Counting the levels of NC¹²⁺ under −2 at R = 6

An electron in ℝ³ has H = −½Δ − 7/r_A − 6/r_B in atomic units, with A and B fixed 6 apart. How many states, not counting spin, lie below E = −2?

Intervals for energies are rounded outwards (lower ends down, upper ends up). The percentage comes from the printed numbers.

The united atom, of charge 13, has n < 13/2 there, or 1 + 4 + 9 + 16 + 25 + 36 = 91 states. The classical phase space holds 61.5. None of this is a proof.

With ξ = (r_A+r_B)/6, η = (r_B−r_A)/6 and axial angular momentum ±m, 2r_Ar_B(H + 2) splits into
X = −∂(ξ²−1)∂ + m²/(ξ²−1) + 36(ξ²−1) − 78ξ and Y = −∂(1−η²)∂ + m²/(1−η²) + 36(1−η²) − 6η.
Its positive prefactor keeps the number of negative directions, so each pair of eigenvalues with αᵢ + βⱼ < 0 is one level under −2, whose united-atom name has l = j+m and n = i+l+1. On Laguerre and Legendre series X and Y are diagonal plus squares. Dropping all squares gives αᵢ ≥ 12(2i+m+1) − m²/4 − 113.75 and βⱼ ≥ l(l+1) − 6. Keeping the squares among the first N and L coefficients raises these floors, and setting the other coefficients to zero gives ceilings. That brackets the number of levels at each m:
N | L | m=0 | m=1 | m=2 | m=3 | m≥4 | states | time
0 | 0 | 0–36 | 0–26 | 0–19 | 0–12 | 0–9 | 0–168 | 4 ms
2 | 3 | 6–33 | 6–24 | 4–14 | 2–9 | 0–2 | 30–131 | 10 ms
3 | 5 | 13–30 | 10–19 | 6–9 | 3–4 | 0 | 51–94 | 10 ms
4 | 7 | 18–24 | 12–15 | 6–7 | 3 | 0 | 60–74 | 20 ms
5 | 9 | 18–19 | 12 | 6 | 3 | 0 | 60–61 | 20 ms
6 | 12 | 18 | 12 | 6 | 3 | 0 | 60 | 30 ms

Here are the eigenvalues, each certified to a unit in its last place, and the last β with which each α has a negative sum. All of them grow with m, so the first empty m ends the list.
m = 0: α = −73.6, −58.6, −38.0, −13.5, 14.3, …; β = 5.5, 16.4, 25.9, 33.6, 40.4, 49.4, 61.0, 74.7, …. −73.6 pairs up to 61.0 (1sσ to 7iσ); −58.6 pairs up to 49.4 (2sσ to 7hσ); −38.0 pairs up to 33.6 (3sσ to 6fσ); −13.5 pairs up to 5.5 (4sσ).
m = 1: α = −67.8, −49.5, −26.8, −0.5, …; β = 16.9, 26.5, 34.2, 40.9, 49.9, 61.3, 75.0, …. −67.8 pairs up to 61.3 (2pπ to 7iπ); −49.5 pairs up to 40.9 (3pπ to 6gπ); −26.8 pairs up to 26.5 (4pπ, 5dπ).
m = 2: α = −61.4, −40.4, −15.6, …; β = 28.3, 36.2, 42.7, 51.2, 62.3, …. −61.4 pairs up to 51.2 (3dδ to 6hδ); −40.4 pairs up to 36.2 (4dδ, 5fδ).
m = 3: α = −54.5, −31.1, …; β = 39.4, 45.8, 53.4, 64.0, …. −54.5 pairs up to 53.4 (4fφ to 6hφ).
m = 4: α = −47.2, …; β = 50.5, …. No sum is negative.
That makes exactly 18 + 2×(12 + 6 + 3) = 60 states.

The last level in is 5dπ, in [−2.0071, −2.0070], and the first out is 7hπ, in [−1.9877, −1.9876]. Phase space was 2.5% too high.

At R = 3, X's last terms become 9(ξ²−1) − 39ξ, and Y's 9(1−η²) − 3η.
m = 0: α = −45.8, −37.5, −28.0, −15.0, 0.9, …; β = 2.5, 7.1, 11.0, 16.7, 24.6, 34.6, 46.6, …. −45.8 pairs up to 34.6 (1sσ to 6hσ); −37.5 pairs up to 34.6 (2sσ to 7hσ); −28.0 pairs up to 24.6 (3sσ to 7gσ); −15.0 pairs up to 11.0 (4sσ to 6dσ).
m = 1: α = −45.17, −34.63, −22.60, −7.93, 9.21, …; β = 7.75, 11.52, 17.03, 24.83, 34.72, 46.66, …. −45.17 pairs up to 34.72 (2pπ to 6hπ); −34.63 pairs up to 24.83 (3pπ to 6gπ); −22.60 pairs up to 17.03 (4pπ to 6fπ); −7.93 pairs up to 7.75 (5pπ).
m = 2: α = −43.8, −31.3, −17.4, −1.1, …; β = 13.2, 18.0, 25.4, 35.1, 47.0, …. −43.8 pairs up to 35.1 (3dδ to 6hδ); −31.3 pairs up to 25.4 (4dδ to 6gδ); −17.4 pairs up to 13.2 (5dδ).
m = 3: α = −41.9, −27.8, −12.1, …; β = 19.7, 26.4, 35.8, 47.5, …. −41.9 pairs up to 35.8 (4fφ to 6hφ); −27.8 pairs up to 26.4 (5fφ, 6gφ).
m = 4: α = −39.6, −24.0, …; β = 28.0, 36.8, 48.2, …. −39.6 pairs up to 36.8 (5gγ, 6hγ).
m = 5: α = −37.1, …; β = 38.2, …. No sum is negative.
That makes exactly 20 + 2×(13 + 8 + 5 + 2) = 76 states. From R = 6, the list gains 5gγ, 5fφ, 5dδ, 5pπ, 5pσ, 6hγ, 6gφ, 6gδ, 6fπ, 6dσ and 7gσ but loses 7iπ and 7iσ.

At R = 12, X's last terms become 144(ξ²−1) − 156ξ, and Y's 144(1−η²) − 12η.
m = 0: α = −138.3, −99.6, −56.0, −8.1, …; β = 11.5, 34.4, 56.3, 76.9, 96.1, 113.8, 129.3, 142.0, …. −138.3 pairs up to 129.3 (1sσ to 7iσ); −99.6 pairs up to 96.1 (2sσ to 6gσ); −56.0 pairs up to 34.4 (3sσ, 4pσ).
m = 1: α = −120.2, −78.9, −33.0, …; β = 35.0, 56.8, 77.4, 96.7, 114.4, 130.0, …. −120.2 pairs up to 114.4 (2pπ to 6hπ); −78.9 pairs up to 77.4 (3pπ to 5fπ).
m = 2: α = −101.8, −58.1, …; β = 58.4, 79.1, 98.4, 116.2, …. −101.8 pairs up to 98.4 (3dδ to 5gδ).
m = 3: α = −83.2, −37.2, …; β = 81.8, 101.2, …. −83.2 pairs up to 81.8 (4fφ).
m = 4: α = −64.4, …; β = 105.2, …. No sum is negative.
That makes exactly 14 + 2×(8 + 3 + 1) = 38 states. From R = 6, the list loses 13 levels.